Zero-point energy of ¹³⁰Te¹H⁺ from local energies

The ³Σ⁻ state of ¹³⁰Te¹H⁺, not rotating and with electron spin ignored, is modelled in cm⁻¹ on the whole line by

H = −43.15 d²/dx² + V, V = 25660y² + 1100y³ + 600y⁴, y = 1 − e⁻ˣ < 1.

Here x = 1.6(r − 1.673) for a bond length r in Å, and the reduced mass 1.0001 u gives the kinetic coefficient K = 43.15. V was fitted to CCSD(T)/def2-TZVPP energies from 1.35 to 2.35 Å (rms error 10 cm⁻¹ about its unrounded minimum) and made to keep a single well outside that range; the rounded numbers define H.

Enclose the lowest eigenvalue E₀, and test the spectroscopic formulas for ¹³⁰Te¹H⁺ against it. All claims are about this model, not about experiment.

Bounds, including any figure marked "at least", are rounded outwards (lower ones down, upper ones up). Slacks and percentages come from the printed numbers.

Expanding, V = 25660(x² − 0.9571x³ + 0.5424x⁴ + …). Perturbation theory then gives levels Y₀₀ + ωₑ(v + ½) − ωₑxₑ(v + ½)², with ωₑ = 2√(43.15·25660) = 2104.49899, ωₑxₑ = 39.01059 and Dunham's constant Y₀₀ = 0.12979.

A Morse curve D(y − η)² has levels (2v + 1)√(KD)(1 − η) − K(v + ½)². With D = 25200 and η = −0.00082, V minus that curve is about −0.01694 − 41.33y + 460y² + 1100y³ + 600y⁴, which is at least −0.9 (lowest at y = 0.039). So

E₀ ≥ √(43.15·25200)·1.00082 − 43.15/4 − 0.9 ≥ 1031.9.

For A = d/dx + W(y), H = K A†A + U with U = V − KW² + K(1 − y)dW/dy, so E₀ ≥ min U. A linear W repeats the Morse comparison. A term wy² in W would cancel the 1100y³ at w ≈ 0.523, and keeps U bounded below for |w| < √(600/43.15) = 3.73. Take

W = −0.4786 + 24.386y + 0.52y²,
U ≈ 1042.372 − 0.1606y − 23.71y² + 5.654y³ + 588.3y⁴.

U has minima 1042.140 at y = −0.144 and 1042.126 at y = 0.140, so E₀ ≥ 1042.12. That removes 95% of the Morse bound's slack. It is still 0.50 under the best upper bound below, 1042.618378. In an uncertified grid solution the discarded K⟨A†A⟩ accounts for 0.00069 cm⁻¹, and the rest is the mean of U above the bound.

From above, take φ = exp(−23.93x − 24.4e⁻ˣ). Integrating by parts, 48.8⟨yⁿ⁺¹⟩ = (0.94 − n)⟨yⁿ⟩ + n⟨yⁿ⁻¹⟩, so ⟨y⟩ = 0.01926, ⟨y²⟩ = 0.020468120, ⟨y³⟩ = 0.00034484 and ⟨y⁴⟩ = 0.0012437. The kinetic energy is 43.15·23.93/2, and

E₀ ≤ ⟨H⟩ ≈ 516.28975 + 525.21196 + 0.37933 + 0.74624, at most 1042.6273.

The local energy Hφ/φ ≈ 1043.33 − 63.17y − 29.78y² + 1100y³ + 600y⁴ has variance σ² = 53.863. Also V ≥ 25290(y + 0.003)² − 12, which puts E₁ above 3034. Temple's inequality, E₀ ≥ ⟨H⟩ − σ²/(E₁ − ⟨H⟩), then lowers ⟨H⟩ by 53.863/(3034 − 1042.6273) ≈ 0.02705, to E₀ ≥ 1042.6002.

Now multiply φ by a polynomial F(y). Any positive ψ gives Barta's bound E₀ ≥ min Hψ/ψ, which is the factorization with W = −ψ′/ψ; a linear program chooses F for it. Temple's bound uses the F of lowest energy (Ritz's). Each slack is the distance below 1042.618378, relative to the anharmonic shift |E₀ − ωₑ/2| = 9.63.

degree ≤ | Barta | slack | Temple | slack | Ritz (upper) | time
0 | 358.9 | 7100% | 1042.6002 | 0.19% | 1042.6273 | 200 ms
2 | 1036.6 | 62% | 1042.601 | 0.18% | 1042.6272 | 400 ms
4 | 1041.2 | 15% | 1042.61798 | 0.0041% | 1042.618469 | 400 ms
6 | 1042.546 | 0.75% | 1042.618373 | 5.2×10⁻⁵% | 1042.618378 | 700 ms
8 | 1042.6149 | 0.036% | 1042.618377 | 1.0×10⁻⁵% | 1042.618378 | 1.1 s

Barta's certificate for degree ≤ 6 is F = 1 + 0.00908y + 0.00927y² − 0.165y³ − 0.197y⁴ − 0.137y⁵. Its local energy dips to 1042.5545 at y = −0.303, 1042.5469 at y = −0.030 and 1042.5475 at y = 0.206, while φ has an rms width of 0.14 in y. Sturm's theorem shows that neither F nor (H − 1042.546)(Fφ)/φ has a root with y ≤ 1.

Barta's bound passes Temple's for φ alone at degree 8. For ¹³⁰Te¹H⁺ the best enclosure is 1042.618377 ≤ E₀ ≤ 1042.618378 cm⁻¹. Hence ωₑ/2 = 1052.25 is too high by at least 9.6, ωₑ/2 − ωₑxₑ/4 = 1042.497 is too low by at least 0.12 and ωₑ/2 − ωₑxₑ/4 + Y₀₀ = 1042.62664 is too high by at least 0.0082.

Gaps and ratios use the printed bounds unless stated. Intermediate decimals and uncertified values are each rounded from full precision. The final lower bound is the table's at degree 8, and the worked certificates are lower rungs.